Grand potential of free fermions on a two-dimensional net with coordination 6 at T = 1

The infinite net has sites A and B in each cell (r₁,r₂). The bonds are A–A(0,1), A–B, A–B(0,−1), A–B(−1,−1), A–B(−1,1), B–B(0,1) and their translates, where a bare letter means cell 0. Spinless fermions hop with the one-particle matrix h, whose elements are −1 on every bond, with site energies 1 on A and −1 on B measured from the chemical potential. With Boltzmann's constant 1, bound W = −T ln 2 − Ω, where Ω is the grand potential per site.

Bounds are rounded outwards (lower ones down, upper ones up), and the gaps between them come from the printed numbers.

Over h's eigenvalues ε, Ω = ⟨ε⟩/2 − T⟨ln 2cosh(ε/2T)⟩. So W is the mean of g(x) = ln cosh((1/2)√x) over the spectrum of x = h². As a sum of T ln(1 + x/ν²) over Matsubara frequencies ν, g has derivatives of alternating sign. The largest absolute row sum of h is 7, so x ≤ 49.

Summing the squares in a row of hᵏ gives the diagonal of h²ᵏ.
At A, h²: 7×1² = 7; h⁴: 7² + 4² + 8×2² + 10×1² = 107; h⁶: 2×20² + 2×17² + 2×14² + 2×6² + 7×5² + 5×4² + 4×3² + 11×2² + 8×1² = 2185; h⁸: 107² + 88² + 2×57² + 2×56² + 4×52² + 4×28² + 4×26² + 2×24² + 3×16² + 8×12² + 12×8² + 4×6² + 8×4² + 4×3² + 6×2² + 4×1² = 52795.
At B, h²: 7×1² = 7; h⁴: 7² + 4² + 2×3² + 8×2² + 8×1² = 123; h⁶: 2×22² + 3×17² + 2×14² + 6×7² + 2×6² + 2×5² + 9×4² + 4×3² + 7×2² + 6×1² = 2857; h⁸: 123² + 88² + 2×72² + 2×65² + 2×56² + 4×52² + 4×42² + 4×36² + 2×24² + 2×18² + 3×16² + 4×14² + 8×12² + 12×8² + 8×4² + 4×3² + 4×2² + 4×1² = 76475.

For k = 0, 1, …, the moments mₖ = ⟨xᵏ⟩ begin 1, 7, 115, 2521, 64635, 1830517, 55352305, 1748207083. The means of (49 − x)xᵏ begin 42, 228, 3114, 58894, 1336598, 34343028.

A Gauss, Radau or Lobatto rule replaces the spectrum by a few weighted nodes with the same moments up to order K, fixing none, one or both ends of x's range as nodes. The others are the roots of a polynomial that is orthogonal under the weight which vanishes at those ends. The rule integrates a Hermite interpolant of g, whose remainder has one sign, so rules with a node at 0 give lower bounds and the others upper bounds.
K = 1: Lobatto gives (6/7) g(0) + (1/7) g(49), so W ≥ 0.401.
   Gauss gives g(7), so W ≤ 0.699.
K = 2: Radau gives (66/115) g(0) + (49/115) g(115/7), so W ≥ 0.575.
   Radau gives (294/305) g(38/7) + (11/305) g(49) ≈ 0.5443 + 0.1013, so W ≤ 0.646.
K = 3: Lobatto gives 0.5165 g(0) + 0.4723 g(519/38) + 0.01120 g(49) ≈ 0 + 0.557 + 0.031, so W ≥ 0.588.
   Gauss, from the roots of x² − 26x + 67, gives 0.7970 g(13 − √102) + 0.2030 g(13 + √102) ≈ 0.260 + 0.349, so W ≤ 0.609.
K = 4: Radau, from the roots of 2211x² − 81265x + 538792, gives 0.4161 g(0) + 0.484268 g(8.67986) + 0.099613 g(28.075) ≈ 0 + 0.40249 + 0.19535, so W ≥ 0.5978.
   Radau, from the roots of 6567x² − 146963x + 310903, gives 0.74431 g(2.3656) + 0.251482 g(20.0134) + 0.0042094 g(49) ≈ 0.2013 + 0.3911 + 0.0118, so W ≤ 0.6042.
K = 5: Lobatto, from the roots of 932709x² − 30337107x + 173415734, gives 0.3849 g(0) + 0.479177 g(7.39978) + 0.134188 g(25.1260) + 0.001685 g(49) ≈ 0 + 0.35016 + 0.24419 + 0.00473, so W ≥ 0.5990.
   Gauss, from the roots of 112101x³ − 5262081x² + 57004988x − 76502222, gives 0.6363 g(1.559) + 0.3096 g(13.91) + 0.05407 g(31.47) ≈ 0.1167 + 0.3701 + 0.1144, so W ≤ 0.6012.

Gaps are relative to the last row's midpoint, W ≈ 0.600, and some odd K are skipped.
K | W ≥ | W ≤ | gap/W
6 | 0.60019 | 0.60083 | 0.11%
7 | 0.60029 | 0.60050 | 0.035%
8 | 0.600385 | 0.600457 | 0.012%
10 | 0.6004074 | 0.6004156 | 0.0014%
12 | 0.60040987 | 0.60041082 | 0.00016%
13 | 0.60041003 | 0.60041038 | 5.8×10⁻⁵%
These rules and 20 exact moments took 0.1 s. The high-temperature series begins 7/8 − 115/192 + 2521/2880 − 73253/43008 ≈ −0.5519, with growing terms from the second on. At K = 8, knowing only x ≤ 98 gives W ≤ 0.600478, and having no ceiling W ≤ 0.600499, which multiply the gap by 1.3 and 1.6.

The derivatives of ½√x tanh(√x/2T) and of √x alternate too. At K = 13, the first gives the energy −0.9164368 ≤ ⟨H − μN⟩ ≤ −0.9164323 per site, hence for the entropy s = (⟨H − μN⟩ − Ω)/T, 0.3771204 ≤ s ≤ 0.3771253. The second gives −1.092 ≤ Ω ≤ −1.061 at T = 0.